# Bounds from the two-particle reduced Hamiltonian: 5 electrons in 4 orbitals of C₅⁻ as a trigonal bipyramid with edges of 1.50 Å

C₅⁻, as a trigonal bipyramid (apexes last) with edges of 1.50 Å. We keep 5 electrons in 4 localized ROHF/6-31G* orbitals of the doublet, and freeze the other 26. Filled in the mean field: 1 = σ(C1–C5), 2 = sp(C5). Half filled: 3 = σ*(C1–C2–C3). Empty: 4 = σ*(C1–C5).

H = Σ h_pq E_pq + ½ Σ (pq|rs) (E_pq E_rs − δ_qr E_ps), where E_pq = a†_p↑ a_q↑ + a†_p↓ a_q↓. It is defined by these rounded integrals, in units of 10 millihartree, with h_pq = h_qp and (pq|rs) = (qp|rs) = (rs|pq). Any others are zero.
h11 = −212, h22 = −183, h33 = −138, h44 = −144, h12 = −8, h13 = −2, h14 = 10, h23 = 10, h24 = 6, h34 = −10
(11|11) = 58, (11|22) = 37, (11|33) = 34, (11|44) = 54, (22|22) = 55, (22|33) = 28, (22|44) = 46, (33|33) = 33, (33|44) = 33, (44|44) = 58
(12|12) = 2, (13|13) = 4, (14|14) = 11, (23|23) = 4, (24|24) = 4, (34|34) = 2
(11|12) = 2, (11|13) = 4, (11|14) = 3, (11|24) = −4, (11|34) = 5, (22|12) = 1, (22|13) = −1, (22|14) = −8, (22|23) = −10, (22|24) = 2, (22|34) = 1, (33|12) = −1, (33|14) = 2, (33|23) = 2, (33|24) = −1, (44|12) = 2, (44|13) = 2, (44|14) = −4, (44|23) = −4, (44|24) = −2, (44|34) = 4
(12|13) = 1, (12|14) = −1, (12|23) = −1, (12|24) = −2, (12|34) = 1, (13|14) = 4, (13|34) = 1, (14|23) = 4, (14|34) = 1, (23|24) = −1, (24|34) = −2

Proved bounds are rounded outwards, and the gaps between them come from the printed numbers. Means, estimates and other approximate numbers below are rounded one at a time, so a list of them can miss its exact total in the last digit, and one that shows as zero may just be small. The bounds and gains that are used to compare choices come from unrounded coefficients, so a proof with rounded ones can differ from them. Choices that are combined are tuned again together, so their gains do not simply add.

The aim is to bound the lowest energy E of 5 electrons from below, with a proof that diagonalizes only a two-particle matrix.

## A trial state

H is small enough to diagonalize numerically, so we use the ground state and its energy to choose a short trial state, allowing up to nine configurations and 36 determinants in all. For an upper bound, mix these configurations, where |22↑0⟩ means a†_1↑ a†_1↓ a†_2↑ a†_2↓ a†_3↑ acting on the vacuum, and so on:
φ1 = |22↑0⟩
φ2 = |02↑2⟩
φ3 = |↑↑2↓⟩ − |↓↑2↑⟩
φ4 = |022↑⟩
φ5 = |20↑2⟩
The determinant |22↑0⟩ has the energy −2·212 − 2·183 − 138 + 58 + 55 + 4·37 + 2·34 + 2·28 − 2·2 − 4 − 4 = −555. By the Slater–Condon rules, the lower triangle of ⟨φi|H + 555|φj⟩ is
φ1: 0
φ2: 11, 168
φ3: 8, 7, 196
φ4: −4, 3, −7, 113
φ5: 4, 2, −1, 0, 143
Take ψ = 50 φ1 − 3 φ2 − 2 φ3 + 2 φ4 − φ5. Then ⟨ψ|H + 555|ψ⟩ = −3097 and ⟨ψ|ψ⟩ = 2522, so E ≤ −555 − 3097/2522 ≤ −556.22.

## Putting every pair in the lowest pair state

Each of N particles belongs to N − 1 pairs, so H is the sum over all pairs of M/(N − 1), where M = h(1) + h(2) + (N − 1) v(1, 2) is Coleman's reduced Hamiltonian for two particles, and v is the repulsion. If M's lowest eigenvalue is m, then M − m is a sum of projectors on pair states, each of which contributes the square of an operator that removes a pair. There are N(N − 1)/2 pairs, so E ≥ N m/2.

Write s12 for the singlet pair state of orbitals 1 and 2, t12 for their triplets, and so on. The diagonal of M is 2 h_pp + (N − 1)(pp|pp) for s_pp, and h_pp + h_qq + (N − 1)((pp|qq) ± (pq|pq)) for s_pq and t_pq. All eigenvalues below include the off-diagonal elements too, and were bounded in exact arithmetic.

With N = 5 electrons, the diagonal is
s11 −192, s12 −239, s13 −198, s14 −96, s22 −146, s23 −193, s24 −127, s33 −144, s34 −142, s44 −56
t12 −255, t13 −230, t14 −184, t23 −225, t24 −159, t34 −158
Its lowest singlet and triplet eigenvalues are at least −257.9 and −261.47, so E ≥ −2.5·261.47 = −653.675.

The same can be done with the 3 holes. The completely filled state has the energy −276. Holes repel each other as electrons do, and their one-particle matrix is minus the Fock matrix of that state, h′_pq = −h_pq − Σ_r (2 (pq|rr) − (pr|rq)):
h′11 = −79, h′22 = −84, h′33 = −75, h′44 = −163, h′12 = 3, h′13 = −4, h′14 = 2, h′23 = 5, h′24 = 3, h′34 = −3

With N = 3 holes, the diagonal is
s11 −42, s12 −85, s13 −78, s14 −112, s22 −58, s23 −95, s24 −147, s33 −84, s34 −168, s44 −210
t12 −93, t13 −94, t14 −156, t23 −111, t24 −163, t34 −176
Its lowest singlet and triplet eigenvalues are at least −215.32 and −177.74, so E ≥ −276 − 1.5·215.32 = −598.98.

Holes do better, so go on with holes. The bound is still about 42.8 below the upper bound.

## Limits on how the pairs can be distributed

From now on let s12 and t12 also stand for the mean numbers of hole pairs in those states, and n1 for the mean number of holes in orbital 1. Counting pairs gives 2 n1 = 2 s11 + Σ_q (s1q + t1q), over q ≠ 1. The bound lets all 3 pairs sit in one state, which fermions can't do. None of these quantities can be negative:
- 1.5 − Σ s, summed over all singlet states, which is half the excess of the total spin squared over its least value.
- 1 − n_p + s_pp, 2 − n_p − n_q + 2 s_pq and 6 − 3 n_p − 3 n_q + 2 t_pq, from squaring the operators that add a pair of holes (the D condition).
- n_p − 2 s_pp, n_p + s_pq − t_pq and 3 n_p − 3 s_pq − t_pq, from squaring the operators that flip a spin in p, or move a particle from p to q without or with a spin matrix (the G condition).
Subtracting any positive multiples of them from H only lowers it, and changes only the diagonal of M and a constant. Subtracting x s_pq or x t_pq lowers that element by 2x, and subtracting x n_p lowers each element by x for each of its particles in p.

Optimizing all 45 quantities together shows that they could raise the bound to about −563.84 (computed, not proved), and we look for a short proof that comes close to that. We add a few quantities at a time, and stop when the rest would close little of the gap to the upper bound.

## Round 1

The bound so far would be reached by about these numbers of pairs, after sharing out any under 0.1 among the rest:
s44 = 3
They imply n ≈ (0.00, 0.00, 0.00, 3.00), against (0.01, 0.00, 1.00, 1.99) in ψ. That puts more than two holes in orbital 4. By itself a quantity can help only if it is negative for these numbers, and it can be used most heavily if it is nearly zero in ψ. Each table has a selection of the quantities not yet subtracted. Of those that are clearly negative, it has up to seven that are most negative compared with their effect on M, and any with Σ s. Of those that are clearly positive, it has the one that is smallest in ψ. The last column is what each quantity would add alone, with the best multiples (computed, not proved).

| quantity | for these numbers | in ψ | gain |
| --- | --- | --- | --- |
| 1.5 − Σ s | −1.50 | 0.00 | 28.2 |
| 1 − n4 + s44 | 1.00 | 0.00 | 0.0 |
| n4 − 2 s44 | −3.00 | 0.00 | 35.0 |
| 2 − n1 − n4 + 2 s14 | −1.00 | 0.01 | 14.0 |
| 6 − 3 n1 − 3 n4 + 2 t14 | −3.00 | 0.00 | 33.8 |
| 2 − n2 − n4 + 2 s24 | −1.00 | 0.01 | 13.6 |
| 6 − 3 n2 − 3 n4 + 2 t24 | −3.00 | 0.03 | 31.6 |
| 2 − n3 − n4 + 2 s34 | −1.00 | 0.01 | 5.2 |

Optimizing these together, and leaving out those that add little, leads us to subtract
14.5(n4 − 2 s44)

This leaves the constant 0 to pay, and the diagonal of M becomes
s11 −42, s12 −85, s13 −78, s14 −126.5, s22 −58, s23 −95, s24 −161.5, s33 −84, s34 −182.5, s44 −181
t12 −93, t13 −94, t14 −170.5, t23 −111, t24 −177.5, t34 −190.5
Its lowest singlet and triplet eigenvalues are at least −192 and −192.05, so E ≥ −276 − 1.5·192.05 = −564.075.

## Where the slack is

As we saw, all the quantities together give about −563.84. They only change the diagonal of M. The full D, Q and G conditions, whose squares also mix different orbitals, would give about −556.54 with the same limit on the spin (both computed, not proved).

The lower bound is at most 7.86 below the upper bound. Evaluating each nonnegative part in ψ shows where that slack lies.

| part | slack |
| --- | --- |
| 14.5(n4 − 2 s44) | 0.07 |
| the pairs above the lowest eigenvalue of M | 7.78 |
| rounding of the total and of the rows above | 0.01 |

## Result

So, rounding outwards, −564.08 ≤ E ≤ −556.22 is proved for this Hamiltonian. The window is 7.86 wide (about 79 millihartree). Diagonalizing in floating point gives E ≈ −556.38, which isn't part of the proof.

# The same method for 6 electrons in 5 orbitals of methoxyamine with its O–N bond stretched to 2.15 Å

Methoxyamine (CH₅NO, SMILES CON), with its O–N bond stretched from 1.43 to 2.15 Å. Bond lengths in Å: N–H7 1.02. We keep 6 electrons in 5 localized RHF/6-31G* orbitals, and freeze the other 20. Filled in the mean field: 1 = σ(N–H7), 2 = σ(O–N), 3 = sp(N). Empty: 4 = σ*(O–N), 5 = σ*(N–H7). Only the repulsion integrals that round to at least 20 millihartree in size are kept, and the mean field of the others is included in h.

H = Σ h_pq E_pq + ½ Σ (pq|rs) (E_pq E_rs − δ_qr E_ps), where E_pq = a†_p↑ a_q↑ + a†_p↓ a_q↓. It is defined by these rounded integrals, in units of 10 millihartree, with h_pq = h_qp and (pq|rs) = (qp|rs) = (rs|pq). Any others are zero.
h11 = −336, h22 = −242, h33 = −312, h44 = −251, h55 = −226, h12 = −5, h13 = −21, h14 = 4, h15 = −44, h23 = −8, h24 = 55, h25 = −3, h34 = 6, h35 = −6
(11|11) = 78, (11|22) = 37, (11|33) = 52, (11|44) = 44, (11|55) = 68, (22|22) = 52, (22|33) = 39, (22|44) = 51, (22|55) = 34, (33|33) = 77, (33|44) = 49, (33|55) = 49, (44|44) = 56, (44|55) = 41, (55|55) = 66
(12|12) = 2, (13|13) = 3, (14|14) = 3, (15|15) = 17, (23|23) = 3, (24|24) = 21, (34|34) = 4, (35|35) = 3, (45|45) = 2
(11|13) = 2, (11|15) = 6, (11|24) = −16, (11|25) = 2, (11|35) = 4, (22|12) = 2, (22|14) = −2, (22|15) = 7, (22|23) = 2, (22|24) = 6, (22|34) = −3, (33|13) = 3, (33|15) = 14, (33|24) = −17, (33|45) = 2, (44|15) = 10, (44|34) = −2, (55|24) = −14, (55|25) = 2, (55|35) = 3
(12|14) = −2, (13|15) = 2, (13|35) = 2, (14|34) = 2, (14|45) = 2, (15|24) = −6, (23|34) = −3

The aim is to bound the lowest energy E of 6 electrons from below, with a proof that diagonalizes only a two-particle matrix.

## A trial state

H is small enough to diagonalize numerically, so we use the ground state and its energy to choose a short trial state, allowing up to nine configurations and 36 determinants in all. For an upper bound, mix these configurations, where |2↑↓20⟩ means a†_1↑ a†_1↓ a†_2↑ a†_3↓ a†_4↑ a†_4↓ acting on the vacuum, and so on:
φ1 = |22200⟩
φ2 = |20220⟩
φ3 = |02202⟩
φ4 = |2↑↓20⟩ − |2↓↑20⟩
φ5 = |↑↑2↓↓⟩ − |↑↓2↑↓⟩ − |↓↑2↓↑⟩ + |↓↓2↑↑⟩
φ6 = |00222⟩
φ7 = |2↑2↓0⟩ − |2↓2↑0⟩
φ8 = |↑220↓⟩ − |↓220↑⟩
φ9 = |22020⟩
The determinant |22200⟩ has the energy −2·336 − 2·242 − 2·312 + 78 + 52 + 77 + 4·37 + 4·52 + 4·39 − 2·2 − 2·3 − 2·3 = −1077. By the Slater–Condon rules, the lower triangle of ⟨φi|H + 1077|φj⟩ is
φ1: 0
φ2: 21, 50
φ3: 17, 0, 188
φ4: 0, −16, 0, 86
φ5: −24, −24, −24, 0, 598
φ6: 0, 17, 21, 0, −24, 236
φ7: 0, −12, 0, −2, 16, 0, 86
φ8: 4, 0, −8, 0, 4, 0, −24, 214
φ9: 4, 3, 0, −12, 0, 0, 6, 0, 81
Take ψ = 50 φ1 − 19 φ2 − 4 φ3 − 3 φ4 + φ5 + 2 φ6 − 3 φ7 − φ8 − 2 φ9. Then ⟨ψ|H + 1077|ψ⟩ = −29618 and ⟨ψ|ψ⟩ = 2927, so E ≤ −1077 − 29618/2927 ≤ −1087.11.

## Putting every pair in the lowest pair state

All eigenvalues below include the off-diagonal elements too, and were bounded in exact arithmetic.

With N = 6 electrons, the diagonal is
s11 −282, s12 −383, s13 −373, s14 −352, s15 −137, s22 −224, s23 −344, s24 −133, s25 −298, s33 −239, s34 −298, s35 −278, s44 −222, s45 −262, s55 −122
t12 −403, t13 −403, t14 −382, t15 −307, t23 −374, t24 −343, t25 −298, t34 −338, t35 −308, t45 −282
Its lowest singlet and triplet eigenvalues are at least −423.5 and −433.16, so E ≥ −3·433.16 = −1299.48.

The same can be done with the 4 holes. The completely filled state has the energy −665. Holes repel each other as electrons do, and their one-particle matrix is minus the Fock matrix of that state, h′_pq = −h_pq − Σ_r (2 (pq|rr) − (pr|rq)):
h′11 = −119, h′22 = −106, h′33 = −130, h′44 = −145, h′55 = −202, h′12 = 3, h′13 = 18, h′15 = −20, h′23 = 6, h′24 = 28, h′25 = −3, h′34 = 2, h′35 = −3, h′45 = −4

With N = 4 holes, the diagonal is
s11 −4, s12 −108, s13 −84, s14 −123, s15 −66, s22 −56, s23 −110, s24 −35, s25 −206, s33 −29, s34 −116, s35 −176, s44 −122, s45 −218, s55 −206
t12 −120, t13 −102, t14 −141, t15 −168, t23 −128, t24 −161, t25 −206, t34 −140, t35 −194, t45 −230
Its lowest singlet and triplet eigenvalues are at least −231.84 and −239.38, so E ≥ −665 − 2·239.38 = −1143.76.

Holes do better, so go on with holes. The bound is still about 56.7 below the upper bound.

## Limits on how the pairs can be distributed

From now on let s12 and t12 also stand for the mean numbers of hole pairs in those states, and n1 for the mean number of holes in orbital 1. Counting pairs gives 3 n1 = 2 s11 + Σ_q (s1q + t1q), over q ≠ 1. The bound lets all 6 pairs sit in one state, which fermions can't do. None of these quantities can be negative:
- 3 − Σ s, summed over all singlet states, which is half the excess of the total spin squared over its least value.
- 1 − n_p + s_pp, 2 − n_p − n_q + 2 s_pq and 6 − 3 n_p − 3 n_q + 2 t_pq, from squaring the operators that add a pair of holes (the D condition).
- n_p − 2 s_pp, n_p + s_pq − t_pq and 3 n_p − 3 s_pq − t_pq, from squaring the operators that flip a spin in p, or move a particle from p to q without or with a spin matrix (the G condition).
Subtracting x s_pq or x t_pq lowers that element by 3x, and subtracting x n_p lowers each element by x for each of its particles in p.

Optimizing all 71 quantities together shows that they could raise the bound to about −1115.91 (computed, not proved), and we look for a short proof that comes close to that.

## Round 1

The bound so far would be reached by about these numbers of pairs, after sharing out any under 0.1 among the rest:
t12 = 0.12, t25 = 1.06, t45 = 4.82
They imply n ≈ (0.04, 0.39, 0.00, 1.61, 1.96), against (0.02, 0.26, 0.01, 1.73, 1.98) in ψ. The last column is what each quantity would add alone, with the best multiples (computed, not proved).

| quantity | for these numbers | in ψ | gain |
| --- | --- | --- | --- |
| 3 − Σ s | 3.00 | 0.00 | 0.0 |
| 1 − n4 + s44 | −0.61 | 0.13 | 6.6 |
| 1 − n5 + s55 | −0.96 | 0.01 | 6.0 |
| 2 − n2 − n5 + 2 s25 | −0.35 | 0.01 | 1.3 |
| n2 + s25 − t25 | −0.67 | 0.00 | 2.5 |
| 2 − n4 − n5 + 2 s45 | −1.57 | 0.00 | 2.8 |
| n4 + s45 − t45 | −3.21 | 0.01 | 5.5 |
| n5 + s45 − t45 | −2.86 | 0.27 | 4.6 |

Optimizing these together, and leaving out those that add little, leads us to subtract
9.1(3 − Σ s) + 18.8(1 − n5 + s55) + 7.1(2 − n2 − n5 + 2 s25) + 5.5(n4 + s45 − t45)

This leaves the constant 60.3 to pay, and the diagonal of M becomes
s11 23.3, s12 −73.6, s13 −56.7, s14 −101.2, s15 −12.8, s22 −14.5, s23 −75.6, s24 −6.1, s25 −188.3, s33 −1.7, s34 −94.2, s35 −122.8, s44 −105.7, s45 −186.8, s55 −183.3
t12 −112.9, t13 −102, t14 −146.5, t15 −142.1, t23 −120.9, t24 −159.4, t25 −173, t34 −145.5, t35 −168.1, t45 −193.1
Its lowest singlet and triplet eigenvalues are at least −204.49 and −204.48, so E ≥ −665 − 2·204.49 − 60.3 = −1134.28.

## Round 2

The bound so far would be reached by about these numbers of pairs, after sharing out any under 0.1 among the rest:
s25 = 0.4, s45 = 1.11, s55 = 1.44, t12 = 0.11, t25 = 0.69, t45 = 2.25
They imply n ≈ (0.04, 0.40, 0.00, 1.12, 2.44).

| quantity | for these numbers | in ψ | gain |
| --- | --- | --- | --- |
| 1 − n4 + s44 | −0.12 | 0.13 | 0.3 |
| 2 − n1 − n5 + 2 s15 | −0.48 | 0.00 | 7.8 |
| 6 − 3 n1 − 3 n5 + 2 t15 | −1.44 | 0.00 | 18.0 |
| 6 − 3 n2 − 3 n5 + 2 t25 | −1.15 | 0.04 | 5.2 |
| n2 + s25 − t25 | 0.11 | 0.00 | 0.0 |
| 3 n2 − 3 s25 − t25 | −0.69 | 0.01 | 5.8 |
| 6 − 3 n3 − 3 n5 + 2 t35 | −1.33 | 0.05 | 10.0 |
| 3 n4 − 3 s45 − t45 | −2.22 | 0.04 | 14.1 |

Optimizing these together with the ones subtracted earlier, and leaving out those that add little, leads us to subtract, in all,
25.2(1 − n5 + s55) + 13.3(6 − 3 n1 − 3 n5 + 2 t15) + 1.2(n4 + s45 − t45)

This leaves the constant 105 to pay, and the diagonal of M becomes
s11 75.8, s12 −68.1, s13 −44.1, s14 −84.3, s15 39, s22 −56, s23 −110, s24 −36.2, s25 −140.9, s33 −29, s34 −117.2, s35 −110.9, s44 −124.4, s45 −157.7, s55 −151.4
t12 −80.1, t13 −62.1, t14 −102.3, t15 −142.8, t23 −128, t24 −162.2, t25 −140.9, t34 −141.2, t35 −128.9, t45 −162.5
Its lowest singlet and triplet eigenvalues are at least −173.27 and −173.28, so E ≥ −665 − 2·173.28 − 105 = −1116.56.

## Where the slack is

As we saw, all the quantities together give about −1115.91. They only change the diagonal of M. The full D, Q and G conditions, whose squares also mix different orbitals, would give about −1087.86 with the same limit on the spin (both computed, not proved).

The lower bound is at most 29.45 below the upper bound.

| part | slack |
| --- | --- |
| 25.2(1 − n5 + s55) | 0.17 |
| 13.3(6 − 3 n1 − 3 n5 + 2 t15) | 0.00 |
| 1.2(n4 + s45 − t45) | 0.01 |
| the pairs above the lowest eigenvalue of M | 29.25 |
| rounding of the total and of the rows above | 0.02 |

## Result

So −1116.56 ≤ E ≤ −1087.11 is proved for this Hamiltonian. The window is 29.45 wide (about 295 millihartree). Diagonalizing in floating point gives E ≈ −1087.55, which isn't part of the proof.

# The same method for 5 electrons in 5 orbitals of Ni(CH₃)₂⁺

Ni(CH₃)₂⁺, bent to 120°. Its heavy atoms lie in the yz plane. Bond lengths in Å: C2–H5 1.10. We keep 5 electrons in 5 localized ROHF/def2-SVP orbitals of the quartet, and freeze the other 40. Filled in the mean field: 1 = σ(C2–H5). Half filled: 2 = d(Ni), 3 = dz²(Ni), 4 = sp(C2) − sp(C6). Empty: 5 = σ*(C2–H5).

H = Σ h_pq E_pq + ½ Σ (pq|rs) (E_pq E_rs − δ_qr E_ps), where E_pq = a†_p↑ a_q↑ + a†_p↓ a_q↓. It is defined by these rounded integrals, in units of 10 millihartree, with h_pq = h_qp and (pq|rs) = (qp|rs) = (rs|pq). Any others are zero.
h11 = −243, h22 = −278, h33 = −272, h44 = −208, h55 = −153, h12 = −3, h13 = 3, h14 = −6, h15 = −13, h23 = 1, h25 = 1, h34 = 5, h35 = −1, h45 = −2
(11|11) = 69, (11|22) = 25, (11|33) = 25, (11|44) = 36, (11|55) = 63, (22|22) = 104, (22|33) = 91, (22|44) = 38, (22|55) = 24, (33|33) = 96, (33|44) = 38, (33|55) = 24, (44|44) = 40, (44|55) = 35, (55|55) = 63
(14|14) = 2, (15|15) = 15, (23|23) = 4, (34|34) = 1, (45|45) = 2
(11|12) = −2, (11|13) = 2, (11|14) = −1, (11|15) = 1, (11|34) = −1, (11|35) = −1, (11|45) = 1, (22|12) = 2, (22|13) = −2, (22|14) = 3, (22|15) = 3, (22|25) = −1, (22|34) = −1, (22|35) = 1, (22|45) = 1, (33|12) = 2, (33|13) = −2, (33|14) = 2, (33|15) = 3, (33|25) = −1, (33|34) = −1, (33|35) = 2, (44|14) = 2, (44|15) = 7, (44|34) = −1, (55|12) = −1, (55|13) = 2, (55|14) = −1, (55|15) = −2, (55|25) = 1, (55|34) = −1, (55|35) = −1, (55|45) = 1
(14|15) = 1, (14|45) = 1, (15|25) = −1, (15|35) = 1, (15|45) = −1

The aim is to bound the lowest energy E of 5 electrons from below, with a proof that diagonalizes only a two-particle matrix.

## A trial state

H is small enough to diagonalize numerically, so we use the ground state and its energy to choose a short trial state, allowing up to nine configurations and 36 determinants in all. For an upper bound, mix these configurations, where |2↑↑↑0⟩ means a†_1↑ a†_1↓ a†_2↑ a†_3↑ a†_4↑ acting on the vacuum, and so on:
φ1 = |2↑↑↑0⟩
φ2 = |0↑↑↑2⟩
The determinant |2↑↑↑0⟩ has the energy −2·243 − 278 − 272 − 208 + 69 + 2·25 + 2·25 + 2·36 + 91 + 38 + 38 − 2 − 4 − 1 = −843. By the Slater–Condon rules, the lower triangle of ⟨φi|H + 843|φj⟩ is
φ1: 0
φ2: 15, 168
Take ψ = 10 φ1 − φ2. Then ⟨ψ|H + 843|ψ⟩ = −132 and ⟨ψ|ψ⟩ = 101, so E ≤ −843 − 132/101 ≤ −844.30.

## Putting every pair in the lowest pair state

All eigenvalues below include the off-diagonal elements too, and were bounded in exact arithmetic.

With N = 5 electrons, the diagonal is
s11 −210, s12 −421, s13 −415, s14 −299, s15 −84, s22 −140, s23 −170, s24 −334, s25 −335, s33 −160, s34 −324, s35 −329, s44 −256, s45 −213, s55 −54
t12 −421, t13 −415, t14 −315, t15 −204, t23 −202, t24 −334, t25 −335, t34 −332, t35 −329, t45 −229
Its lowest singlet and triplet eigenvalues are at least −423.56 and −421.68, so E ≥ −2.5·423.56 = −1058.9.

The same can be done with the 5 holes. The completely filled state has the energy −388. Holes repel each other as electrons do, and their one-particle matrix is minus the Fock matrix of that state, h′_pq = −h_pq − Σ_r (2 (pq|rr) − (pr|rq)):
h′11 = −107, h′22 = −178, h′33 = −175, h′44 = −121, h′55 = −185, h′13 = −2, h′14 = −4, h′15 = −11, h′23 = −1, h′25 = 1, h′34 = 3, h′45 = −2

With N = 5 holes, the diagonal is
s11 62, s12 −185, s13 −182, s14 −76, s15 20, s22 60, s23 27, s24 −147, s25 −267, s33 34, s34 −140, s35 −264, s44 −82, s45 −158, s55 −118
t12 −185, t13 −182, t14 −92, t15 −100, t23 −5, t24 −147, t25 −267, t34 −148, t35 −264, t45 −174
Its lowest singlet and triplet eigenvalues are at least −267.77 and −267.44, so E ≥ −388 − 2.5·267.77 = −1057.425.

Holes do better, so go on with holes. The bound is still about 213.1 below the upper bound.

## Limits on how the pairs can be distributed

From now on let s12 and t12 also stand for the mean numbers of hole pairs in those states, and n1 for the mean number of holes in orbital 1. Counting pairs gives 4 n1 = 2 s11 + Σ_q (s1q + t1q), over q ≠ 1. The bound lets all 10 pairs sit in one state, which fermions can't do. None of these quantities can be negative:
- 4 − Σ s, summed over all singlet states, which is half the excess of the total spin squared over its least value.
- 1 − n_p + s_pp, 2 − n_p − n_q + 2 s_pq and 6 − 3 n_p − 3 n_q + 2 t_pq, from squaring the operators that add a pair of holes (the D condition).
- n_p − 2 s_pp, n_p + s_pq − t_pq and 3 n_p − 3 s_pq − t_pq, from squaring the operators that flip a spin in p, or move a particle from p to q without or with a spin matrix (the G condition).
Subtracting x s_pq or x t_pq lowers that element by 4x, and subtracting x n_p lowers each element by x for each of its particles in p.

Optimizing all 71 quantities together shows that they could raise the bound to about −909.80 (computed, not proved), and we look for a short proof that comes close to that.

## Round 1

The bound so far would be reached by about these numbers of pairs, after sharing out any under 0.1 among the rest:
s25 = 9.73, s35 = 0.27
They imply n ≈ (0.00, 2.43, 0.07, 0.00, 2.50), against (0.02, 1.00, 1.00, 1.00, 1.98) in ψ. That puts more than two holes in orbitals 2 and 5. The last column is what each quantity would add alone, with the best multiples (computed, not proved).

| quantity | for these numbers | in ψ | gain |
| --- | --- | --- | --- |
| 4 − Σ s | −6.00 | 1.50 | 0.5 |
| 1 − n2 + s22 | −1.43 | 0.00 | 3.0 |
| 1 − n3 + s33 | 0.93 | 0.00 | 0.0 |
| 1 − n5 + s55 | −1.50 | 0.01 | 53.7 |
| 6 − 3 n2 − 3 n5 + 2 t25 | −8.80 | 0.03 | 0.4 |
| 3 n2 − 3 s25 − t25 | −21.89 | 0.03 | 6.7 |
| 3 n5 − 3 s25 − t25 | −21.69 | 2.97 | 1.2 |
| 6 − 3 n3 − 3 n5 + 2 t35 | −1.70 | 0.03 | 0.6 |

Optimizing these together, and leaving out those that add little, leads us to subtract
54.7(1 − n2 + s22) + 70.8(1 − n3 + s33) + 17.5(1 − n5 + s55) + 14.3(3 n2 − 3 s25 − t25)

This leaves the constant 143 to pay, and the diagonal of M becomes
s11 62, s12 −173.2, s13 −111.2, s14 −76, s15 37.5, s22 −135.2, s23 109.6, s24 −135.2, s25 −66.1, s33 −107.6, s34 −69.2, s35 −175.7, s44 −82, s45 −140.5, s55 −153
t12 −173.2, t13 −111.2, t14 −92, t15 −82.5, t23 77.6, t24 −135.2, t25 −180.5, t34 −77.2, t35 −175.7, t45 −156.5
Its lowest singlet and triplet eigenvalues are at least −180.98 and −180.99, so E ≥ −388 − 2.5·180.99 − 143 = −983.475.

## Round 2

The bound so far would be reached by about these numbers of pairs, after sharing out any under 0.1 among the rest:
s12 = 0.93, s35 = 4.15, s55 = 1.65, t25 = 3.13, t35 = 0.14
They imply n ≈ (0.23, 1.02, 1.07, 0.00, 2.68).

| quantity | for these numbers | in ψ | gain |
| --- | --- | --- | --- |
| 4 − Σ s | −2.73 | 1.50 | 2.6 |
| n1 − 2 s11 | 0.23 | 0.00 | 0.0 |
| 6 − 3 n1 − 3 n5 + 2 t15 | −2.74 | 0.00 | 50.2 |
| n2 + s25 − t25 | −2.12 | 0.01 | 13.0 |
| 6 − 3 n3 − 3 n5 + 2 t35 | −4.98 | 0.03 | 2.3 |
| 3 n3 − 3 s35 − t35 | −9.37 | 0.03 | 18.2 |
| 3 n5 − 3 s35 − t35 | −4.55 | 2.97 | 1.8 |
| 6 − 3 n4 − 3 n5 + 2 t45 | −2.04 | 0.03 | 17.5 |

Optimizing these together with the ones subtracted earlier, and leaving out those that add little, leads us to subtract, in all,
41.6(1 − n2 + s22) + 40.5(1 − n3 + s33) + 50.8(1 − n5 + s55) + 19.9(6 − 3 n1 − 3 n5 + 2 t15) + 0.9(3 n2 − 3 s25 − t25) + 1.2(3 n3 − 3 s35 − t35) + 5.3(6 − 3 n4 − 3 n5 + 2 t45)

This leaves the constant 284.1 to pay, and the diagonal of M becomes
s11 181.4, s12 −86.4, s13 −85.4, s14 −0.4, s15 206.1, s22 −28.6, s23 102.8, s24 −92.2, s25 −90.9, s33 −54.2, s34 −87.2, s35 −86.3, s44 −50.2, s45 −15.7, s55 −68.4
t12 −86.4, t13 −85.4, t14 −16.4, t15 −73.1, t23 70.8, t24 −92.2, t25 −98.1, t34 −95.2, t35 −95.9, t45 −74.1
Its lowest singlet and triplet eigenvalues are at least −99.39 and −99.4, so E ≥ −388 − 2.5·99.4 − 284.1 = −920.6.

## Round 3

The bound so far would be reached by about these numbers of pairs, after sharing out any under 0.1 among the rest:
s12 = 0.5, s13 = 1.35, s24 = 0.88, s25 = 0.25, s33 = 0.45, s34 = 0.29, s35 = 1.02, s55 = 0.51, t13 = 0.15, t25 = 2.45, t34 = 0.8, t35 = 1.35
They imply n ≈ (0.50, 1.02, 1.47, 0.49, 1.52).

| quantity | for these numbers | in ψ | gain |
| --- | --- | --- | --- |
| 4 − Σ s | −1.25 | 1.50 | 0.1 |
| n1 − 2 s11 | 0.50 | 0.00 | 0.0 |
| 3 n1 − 3 s13 − t13 | −2.70 | 0.03 | 0.9 |
| 2 − n2 − n3 + 2 s23 | −0.49 | 0.00 | 5.1 |
| 6 − 3 n2 − 3 n3 + 2 t23 | −1.46 | 2.00 | 5.5 |
| 3 n4 − 3 s24 − t24 | −1.16 | 2.00 | 0.0 |
| n2 + s25 − t25 | −1.18 | 0.01 | 0.4 |
| n5 + s25 − t25 | −0.68 | 0.99 | 0.1 |

Optimizing these together with the ones subtracted earlier, and leaving out those that add little, leads us to subtract, in all,
30.5(1 − n2 + s22) + 29.3(1 − n3 + s33) + 48.3(1 − n5 + s55) + 20.8(6 − 3 n1 − 3 n5 + 2 t15) + 8.5(6 − 3 n2 − 3 n3 + 2 t23) + 0.9(3 n2 − 3 s25 − t25) + 0.8(3 n3 − 3 s35 − t35) + 6(6 − 3 n4 − 3 n5 + 2 t45)

This leaves the constant 319.9 to pay, and the diagonal of M becomes
s11 186.8, s12 −69.3, s13 −67.2, s14 4.4, s15 211.1, s22 44.6, s23 132.7, s24 −75.7, s25 −74.2, s33 21.6, s34 −69.6, s35 −73.3, s44 −46, s45 −11.3, s55 −53.8
t12 −69.3, t13 −67.2, t14 −11.6, t15 −75.3, t23 32.7, t24 −75.7, t25 −81.4, t34 −77.6, t35 −79.7, t45 −75.3
Its lowest singlet and triplet eigenvalues are at least −82.81 and −82.88, so E ≥ −388 − 2.5·82.88 − 319.9 = −915.1.

## Where the slack is

As we saw, all the quantities together give about −909.80. They only change the diagonal of M. The full D, Q and G conditions, whose squares also mix different orbitals, would give about −844.52 with the same limit on the spin (both computed, not proved).

The lower bound is at most 70.80 below the upper bound.

| part | slack |
| --- | --- |
| 30.5(1 − n2 + s22) | 0.00 |
| 29.3(1 − n3 + s33) | 0.00 |
| 48.3(1 − n5 + s55) | 0.48 |
| 20.8(6 − 3 n1 − 3 n5 + 2 t15) | 0.00 |
| 8.5(6 − 3 n2 − 3 n3 + 2 t23) | 17.00 |
| 0.9(3 n2 − 3 s25 − t25) | 0.03 |
| 0.8(3 n3 − 3 s35 − t35) | 0.02 |
| 6(6 − 3 n4 − 3 n5 + 2 t45) | 0.18 |
| the pairs above the lowest eigenvalue of M | 53.09 |

## Result

So −915.10 ≤ E ≤ −844.30 is proved for this Hamiltonian. The window is 70.80 wide (about 708 millihartree). Diagonalizing in floating point gives E ≈ −844.46, which isn't part of the proof.